Weighted cluster bounds for the extended Hubbard model of polypyrrole

An infinite chain of C4H3N units is modelled by one π orbital on each of the sites A, B, C, D (carbon); E (NH). Each cell's bonds, with the far end's cell offset in brackets, are of four types:
  α: A–B, C–D, with t = 2.6
  β: B–C, with t = 2.2
  γ: D–A(1), with t = 2.2
  δ: A–E, D–E, with t = 2.1
Coordination numbers are 3 for A and D, and 2 for B, C and E.

  H = Σ_bonds [−t T_ij + V q_i q_j] + Σ_sites [(U/2) q_i² + ε q_i],

with T_ij = Σ_σ (c†_iσ c_jσ + h.c.) and q_i = n_i − Z_i. Here V = 3 and U = 8; ε = 0, Z = 1 on A, B, C and D; ε = −1, Z = 2 on E. Energies are in eV. There are n = 6/5 electrons per site, or 6 per cell, and e is the ground-state energy per site. How well do clusters of 2 to 7 sites bound e from below?

Bounds are rounded outwards (lower ones down, upper ones up), and levels are rounded down unless marked “about”. Unless stated otherwise, gaps and percentages come from the printed numbers.

Single bonds. Sharing each site's terms equally among its bonds writes H − μ Σ q_i, with μ = 7, as a sum of two-site operators h.
  α, 2 per cell (1 = A, 2 = B): h = −2.6 T_12 + 3 q_1 q_2 + (4/3) q_1² + 2 q_2² − (7/3) q_1 − 3.5 q_2. With N = 0 to 4 electrons the lowest levels are 73/6, 1.8264, −5.1575, −1.25 − 0.05√2729 ≥ −3.8620 and 0.5.
  β, 1 per cell (1 = B, 2 = C): h = −2.2 T_12 + 3 q_1 q_2 + 2(q_1² + q_2²) − 3.5(q_1 + q_2). The levels are 14, 3.3, 0.5 − 0.1√1961 ≥ −3.9284, −3.7 and 0.
  γ, 1 per cell (1 = D, 2 = A): h = −2.2 T_12 + 3 q_1 q_2 + (4/3)(q_1² + q_2²) − (7/3)(q_1 + q_2). The levels are 31/3, 22/15, −4.5699, −3.2 and 1.
  δ, 2 per cell (1 = A, 2 = E): h = −2.1 T_12 + 3 q_1 q_2 + (4/3) q_1² + 2 q_2² − (7/3) q_1 − 4 q_2. The levels are 77/3, 11.6523, 1.2357, 1 − 0.1√541 ≥ −1.3260 and −1.
A cell has ⟨Σ q_i⟩ = 0, so e ≥ [2 × (−5.1575) − 3.9284 − 4.5699 + 2 × (−1.326)]/5 ≥ −4.2931.

Upper bounds come from trial states. Uncorrelated sites, filled at random so as to minimize just the on-site terms, have energy 0. A Hartree–Fock state (local spins up to 0.13, hardly any net spin) gives e ≤ −1.7142. Matrix-product states of bond dimension 16, 40 and 100 give e ≤ −1.8984, −1.9079 and −1.9083. A gap is the distance from a lower bound to −1.9083, relative to the energy 1.9083 gained over the uncorrelated sites.

Anderson's clusters. Averaging a ground state over the lattice's symmetries keeps its energy and gives equivalent terms equal means. The equivalent sites are A ~ D and B ~ C. So if a cluster operator h has the same total coefficient, for each type of term, as one cell of H − μ Σ q_i, then 5e = ⟨h⟩, which is at least the lowest level λ of h over all sectors of particle number and Sᶻ. Each bound has its own best μ, and a cluster's means refer to a mixture of the lowest states of h with the right density. Several clusters (I, II, …) may share h, and then their λ add. In equal sharing, each of them counts once for every symmetric copy that it has per cell. The table gives the lower bound on e when each total is shared equally, and when the shares are optimized. Sites are named by position, so B1 is site B of cell 1.
row | sites | shape | bonds | largest sector | equal weights | optimized | gap | seconds
(a) | A0 B0 C0; D0 E0 A1; C0 D0 A1 | path; path; path | 1α 1β; 1γ 1δ; 1α 1γ | 9 | −3.0310 | −2.7282 | 43% | 0.2
(b) | A0 B0 C0; D0 E0 A1; A0 D0 E0 | path; path; path | 1α 1β; 1γ 1δ; 2δ | 9 | −3.4508 | −2.9304 | 54% | 0.1
(c) | C0 D0 E0 A1; A0 B0 C0 D0; A0 B0 D0 E0 | star; path; path | 1α 1γ 1δ; 2α 1β; 1α 2δ | 36 | −2.8270 | −2.2503 | 18% | 0.3
(d) | B0 C0 D0 E0 A1; A0 B0 C0 D0 E0 | tree; 5-ring | 1α 1β 1γ 1δ; 2α 1β 2δ | 100 | −2.5177 | −2.2247 | 17% | 0.4
(e) | A0 B0 C0 D0 E0 A1 | 5-ring, one dangling site | 2α 1β 1γ 2δ | 400 | −2.1881 | −2.0239 | 6.1% | 0.4
(f) | A0 B0 C0 D0 E0 A1 B1 | 5-ring, two dangling sites | 3α 1β 1γ 2δ | 1225 | −2.1873 | −2.0202 | 5.9% | 2
(g) | D0 A1 B1 C1 D1 E1 A2 | 5-ring, two dangling sites | 2α 1β 2γ 2δ | 1225 | −2.1686 | −2.0045 | 5.0% | 0.7
Optimized, (e) with 6 sites beats every equal-weight row.

Number the sites as listed, from 1. Row (b) has bonds α 12, β 23 in I, γ 13, δ 12 in II and δ 13 23 in III. Its optimized weights, at μ = 1.27, round to
  h on I = −5.2 T_12 − 2.2 T_23 + 2.92 q_1² + 7.78 q_2² + 0.22 q_3² + 6 q_1 q_2 + 3 q_2 q_3 − 3.06 q_1 − 2.87 q_2 + 0.33 q_3.
  h on II = −2.2 T_13 − 2.53 T_12 + 4.22 q_1² + 0.7 q_3² + 0.91 q_2² + 3 q_1 q_3 + 2.12 q_1 q_2 − 0.73 q_2 − 0.64 q_1 + 0.72 q_3.
  h on III = −1.67(T_13 + T_23)/2 + 0.16(q_1² + q_2²)/2 + 3.09 q_3² + 3.88(q_1 q_3 + q_2 q_3)/2 − 1.54 q_3 + 0.44(q_1 + q_2)/2.
With 0, 1, 2, … electrons the lowest levels are about 25.52, 3.05, −9.144, −9.141, −9.144, −2.44, 14.32 on I; 17.18, 3.79, −3.65, −4.59, −4.767, −0.55, 8.00 on II; 22.92, 8.10, −0.68, −0.68, −0.742, −0.47, 0.60 on III. The proved minima give e ≥ [−9.1437 − 4.7673 − 0.7425]/5 = −2.9307. A separate certificate, not shown, has less rounded coefficients, and its own minima over all particle numbers give −2.9304.

Row (e) has bonds α 12 34, β 23, γ 46, δ 15 45. Its optimized weights, at μ = 0.74, round to
  h = −1.09 T_12 − 4.11 T_34 − 2.2 T_23 − 2.2 T_46 − 1.44 T_15 − 2.76 T_45 + 0.63 q_1² + 7.26 q_4² + 0.11 q_6² + 3.18 q_2² + 4.82 q_3² + 4 q_5² + 1.66 q_1 q_2 + 4.34 q_3 q_4 + 3 q_2 q_3 + 3 q_4 q_6 + 0.9 q_1 q_5 + 5.1 q_4 q_5 − 1.74 q_5 − 0.25 q_1 − q_4 − 0.23 q_6 − 0.57 q_2 − 0.91 q_3.
The levels are about 62.44, 34.37, 15.73, 4.79, −2.79, −7.73, −10.123, −10.119, −10.119, −7.91, −2.98, 7.67, 25.04. The proved minimum gives e ≥ −10.1228/5 ≥ −2.0246. A separate certificate with less rounded coefficients gives −2.0239.

Row (g) has bonds α 23 45, β 34, γ 12 57, δ 26 56. In its certificate, at μ = 1.15, h is the sum over rows of the coefficient times the average of the operators.
operators | equal share | mean at equal shares (uncertified) | optimized coefficient, rounded
q_i² on A and D, total 8:
  q_1², q_7² | 1/2 | 0.07 | 0.57
  q_2², q_5² | 1/2 | 0.43 | 7.43
q_i on A and D, total −2.3:
  q_1, q_7 | 1/2 | 0.003 | −0.78
  q_2, q_5 | 1/2 | −0.003 | −1.52
The terms that leave no choice add −5.2(T_23 + T_45)/2 − 2.2 T_34 − 2.2(T_12 + T_57)/2 − 4.2(T_26 + T_56)/2 + 8(q_3² + q_4²)/2 + 4 q_6² + 6(q_2 q_3 + q_4 q_5)/2 + 3 q_3 q_4 + 3(q_1 q_2 + q_5 q_7)/2 + 6(q_2 q_6 + q_5 q_6)/2 − 2.15 q_6 − 2.3(q_3 + q_4)/2.
The levels are about 64.90, 43.23, 26.10, 13.60, 3.48, −3.54, −8.53, −9.37, −10.022, −10.022, −9.81, −5.50, 1.17, 10.96, 23.40. The proved minimum gives e ≥ −10.0225/5 = −2.0045. Equal weights let ⟨q_2²⟩ exceed ⟨q_1²⟩ by 0.36, and the optimum brings both to about 0.40.

Reweighting (g) gains 0.1641, or 63% of its gap at equal weights. By the unrounded bounds of separate runs, reweighting only q_i² gives 99% of that gain and only q_i gives under 1%.

The gap 0.0962 of (g) splits among the terms of H by the difference of their uncertified means:
term | coefficient per site | mean in the bound | in the best trial state | part of the gap
T_ij on α bonds | −1.04 | 1.3713 | 1.4986 | −0.1324
T_ij on β bonds | −0.44 | 1.0935 | 0.9083 | 0.0815
T_ij on γ bonds | −0.44 | 1.0112 | 0.6148 | 0.1744
T_ij on δ bonds | −0.84 | 0.6468 | 0.6688 | −0.0185
q_i² on A and D | 1.6 | 0.3978 | 0.3786 | −0.0307
q_i² on B and C | 1.6 | 0.3797 | 0.3640 | −0.0251
q_i² on E | 0.8 | 0.1881 | 0.2051 | 0.0136
q_i q_j on α bonds | 1.2 | −0.2171 | −0.2325 | −0.0185
q_i q_j on β bonds | 0.6 | −0.1624 | −0.1278 | 0.0208
q_i q_j on γ bonds | 0.6 | −0.1528 | −0.0852 | 0.0406
q_i q_j on δ bonds | 1.2 | −0.0746 | −0.0851 | −0.0126
q_i on E | −0.2 | −0.1790 | −0.1943 | 0.0031

Result: −2.0045 ≤ e ≤ −1.9083 eV, a gap of 5.0%. The lower bound comes from row (g), as worked above. The best mean-field energy found, −1.7142, is too high by 0.1941 to 0.2903.